Free energy of the Ising antiferromagnet on the bilayer Lieb lattice with two types of bond

The infinite bilayer Lieb lattice has sites A to F in each cell (x,y). With a bare letter meaning cell 0, the bonds of type 1 are the translates of A–C, A–C(−1,0), A–E, A–E(0,−1), B–D, B–D(−1,0), B–F, B–F(0,−1), C–D and E–F; those of type 2 are the translates of A–B. Each site has a spin + or −, and δᵢⱼ is 1 for equal spins and 0 otherwise. The Boltzmann weight has a factor (2/5)^δᵢⱼ for each bond of type 1 and (1/2)^δᵢⱼ for each bond of type 2. Up to a shift of the energy's zero, that is H = −ΣJσᵢσⱼ with βJ₁ = −0.458 and βJ₂ = −0.347. Z sums these weights on a box of N sites with free boundaries. Bound p = lim (ln Z)/N, which is −βf per site.

Bounds are rounded outwards (lower ones down, upper ones up). Gaps and percentages come from the printed numbers.

Give the states +, − independent probabilities (1/38, 37/38) on A; (37/38, 1/38) on B; (12/13, 1/13) on C and E; (1/13, 12/13) on D and F. By Gibbs–Bogoliubov, p is at least any state's entropy plus its mean log weight, here 0.22136 + 0.17959 ln(2/5) + 0.00854 ln(1/2), so p ≥ 0.0508.

Order the sites by y, then x, then letter, and write the weight as a product of one factor W per site, which depends on that site and on a few earlier ones, its shield. Summing over the last site turns its W into a number R(shield), and so on backwards, so each site multiplies Z by between min R and max R. Moving a positive factor from some sites in one W to their translates in another leaves p unchanged, and can make R more even. Each site is numbered 0, and its shield 1, 2, … is the first k of its list, but always includes those before the semicolon, with which it interacts.
A: C(−1,0), E(0,−1); D(−1,0), F(0,−1), E(1,−1), F(1,−1), E(−1,0), E(2,−1), F(−1,0), F(2,−1)
B: A, D(−1,0), F(0,−1); F(1,−1), E(1,−1), F(−1,0), F(2,−1), E(−1,0), E(2,−1), F(−2,0)
C: A; E(1,−1), B, F(1,−1), E(2,−1), F(2,−1), E(3,−1), F(3,−1), E(−1,0), E(4,−1)
D: C, B; F(1,−1), E(1,−1), F(2,−1), E(2,−1), F(3,−1), E(3,−1), A, F(−1,0)
E: A; B, E(−1,0), F(−1,0), E(−2,0), C, E(1,−1), F(−2,0), D, F(1,−1)
F: E, B; F(−1,0), E(−1,0), F(−2,0), D, F(1,−1), E(−2,0), C, E(1,−1)
Shield states are listed up to reversing all spins.

With nothing moved, only the sites that interact with site 0 matter.
A: W = (2/5)^(δ₀₁ + δ₀₂), so R(++) = 4/25 + 1 = 29/25, R(+−) = 2×2/5 = 4/5.
B: W = (2/5)^(δ₀₂ + δ₀₃) · (1/2)^δ₀₁, so R(+++) = 2/25 + 1 = 27/25, R(++−) = R(+−+) = 1/5 + 2/5 = 3/5, R(+−−) = 1/2 + 4/25 = 33/50.
C: W = (2/5)^δ₀₁, and R = 2/5 + 1 = 7/5 always.
D: W = (2/5)^(δ₀₁ + δ₀₂), so R(++) = 4/25 + 1 = 29/25, R(+−) = 2×2/5 = 4/5.
E: W = (2/5)^δ₀₁, and R = 2/5 + 1 = 7/5 always.
F: W = (2/5)^(δ₀₁ + δ₀₂), so R(++) = 4/25 + 1 = 29/25, R(+−) = 2×2/5 = 4/5.
Hence 4/5 × 3/5 × 7/5 × 4/5 × 7/5 × 4/5 ≤ e^(6p) ≤ 29/25 × 27/25 × 7/5 × 29/25 × 7/5 × 29/25, and −0.085 ≤ p ≤ 0.200.

At k = 2, move factors from 1,2 of A to 0,2 of C; 1,2 of E to 1,0 of B and 1,2 of F to 0,2 of E.
A: W = (2/5)^(δ₀₁ + δ₀₂) · (7/10)^δ₁₂, so R(++) = 14/125 + 7/10 = 203/250, R(+−) = 2×2/5 = 4/5.
B: W = (2/5)^(δ₀₂ + δ₀₃) · (1/2)^δ₀₁ · (6/7)^δ₀₁, so R(+++) = 12/175 + 1 = 187/175, R(++−) = R(+−+) = 6/35 + 2/5 = 4/7, R(+−−) = 3/7 + 4/25 = 103/175.
C: W = (2/5)^δ₀₁ · (10/7)^δ₀₂, so R(++) = 4/7 + 1 = 11/7, R(+−) = 2/5 + 10/7 = 64/35.
D: W = (2/5)^(δ₀₁ + δ₀₂), so R(++) = 4/25 + 1 = 29/25, R(+−) = 2×2/5 = 4/5.
E: W = (2/5)^δ₀₁ · (7/6)^δ₁₂ · (10/7)^δ₀₂, so R(++) = 2/3 + 7/6 = 11/6, R(+−) = 2/5 + 10/7 = 64/35.
F: W = (2/5)^(δ₀₁ + δ₀₂) · (7/10)^δ₁₂, so R(++) = 14/125 + 7/10 = 203/250, R(+−) = 2×2/5 = 4/5.
Hence 4/5 × 4/7 × 11/7 × 4/5 × 64/35 × 4/5 ≤ e^(6p) ≤ 203/250 × 187/175 × 64/35 × 29/25 × 11/6 × 203/250, and −0.029 ≤ p ≤ 0.168.

At k = 4, move factors from 1,2 of A to 0,2 of C; 2,4 of A to 1,0 of F; 1,2 of B to 0,3 of A; 1,3 of B to 0,4 of A; 2,3 of B to 0,3 of D; 1,3 of C to 1,0 of B; 1,2 of D to 0,3 of C; 1,2 of E to 1,0 of B and 1,2 of F to 0,2 of E.
A: W = (2/5)^(δ₀₁ + δ₀₂) · (7/10)^δ₁₂ · (11/9)^δ₂₄ · (7/5)^(δ₀₃ + δ₀₄), so R(++++) = 1.124, R(+++−) = 1.137, R(++−+) = 1.389, R(++−−) = 0.112 + 1.372 = 1.484, R(+−++) = 1.184, R(+−+−) = 1.369, R(+−−+) = 2×0.560 = 1.120, R(+−−−) = 1.447.
B: W = (2/5)^(δ₀₂ + δ₀₃) · (1/2)^δ₀₁ · (5/7)^(δ₁₂ + δ₁₃) · (8/11)^δ₂₃ · (14/15)^δ₀₁ · (5/6)^δ₀₁, so R(++++) = R(+++−) = 0.023088 + 0.371058 ≈ 0.3941, R(+−−+) = R(+−−−) = 0.2828 + 0.1164 = 0.3992, and otherwise R = 0.3968.
C: W = (2/5)^δ₀₁ · (10/7)^δ₀₂ · (15/14)^δ₁₃ · (9/7)^δ₀₃, so R(++++) = R(+++−) = 270/343 + 15/14 = 1275/686, R(++−+) = R(++−−) = 4/7 + 9/7 = 13/7, R(+−++) = R(+−+−) = 27/49 + 75/49 = 102/49, R(+−−+) = R(+−−−) = 2/5 + 90/49 = 548/245.
D: W = (2/5)^(δ₀₁ + δ₀₂) · (11/8)^δ₀₃ · (7/9)^δ₁₂, so R(++++) = R(+++−) = 0.1711 + 0.7778 = 0.9489, R(++−+) = R(++−−) = 0.1244 + 1.0694 ≈ 1.194, and otherwise R = 0.9500.
E: W = (2/5)^δ₀₁ · (6/5)^δ₁₂ · (11/7)^δ₀₂, so R(+−++) = R(+−+−) = R(+−−+) = R(+−−−) = 2/5 + 11/7 = 69/35, and otherwise R = 342/175.
F: W = (2/5)^(δ₀₁ + δ₀₂) · (9/11)^δ₀₁ · (7/11)^δ₁₂, so R(+−++) = R(+−+−) = R(+−−+) = R(+−−−) = 0.3273 + 0.4000 = 0.7273, and otherwise R = 0.7197.
Hence, rounding outwards, 1.120 × 0.3941 × 13/7 × 0.9488 × 342/175 × 0.7196 ≤ e^(6p) ≤ 1.484 × 0.3992 × 548/245 × 1.194 × 69/35 × 0.7273, and 0.014 ≤ p ≤ 0.137.

Next, arbitrary moved factors are optimized for each side separately, the lower one by a local search, which tries breaking the symmetry only up to k = 8. The upper bound is then the Markov entropy decomposition, which replaces the entropy per site by that of a site given its shield. Gaps are relative to Δ = p + 0.1282, the gain over uniformly random states, which is 0.208 at the midpoint of the best bounds.
k | shield states | p ≥ | p ≤ | gap/Δ | time
1 | 12 | 0.063 | 0.200 | 66% | 0.1 s
2 | 14 | 0.065 | 0.167 | 49% | 0.1 s
3 | 24 | 0.068 | 0.133 | 31% | 0.1 s
4 | 48 | 0.072 | 0.107 | 17% | 0.2 s
6 | 192 | 0.074 | 0.095 | 10% | 0.3 s
8 | 768 | 0.074 | 0.090 | 7.7% | 2 s
10 | 3,072 | 0.074 | 0.086 | 5.8% | 10 s

The Bethe approximation, 0.0696, lies 2.1% of Δ below the best lower bound. At k = 6, the upper bound is 0.200 with nothing moved, no better with one-site factors, 0.097 with pairs, no better with triples and 0.095 with four-site factors, as with all factors.

The local distribution that attains the k = 10 upper bound has, uncertified, ⟨δᵢⱼ⟩ = 0.191 on type 1 and ⟨δᵢⱼ⟩ = 0.153 on type 2, against 0.108 and 0.051 in the product state. With the weight (1/2)^(δᵢⱼ) changed to w^(δᵢⱼ), the bounds on p are these.
w | product state ≥ | k = 6 ≥ | k = 6 ≤
1/5 | 0.046 | 0.060 | 0.080
1/3 | 0.048 | 0.066 | 0.087
2/5 | 0.049 | 0.069 | 0.090
1/2 | 0.050 | 0.074 | 0.095
3/5 | 0.052 | 0.078 | 0.100
2/3 | 0.053 | 0.081 | 0.103
4/5 | 0.055 | 0.088 | 0.109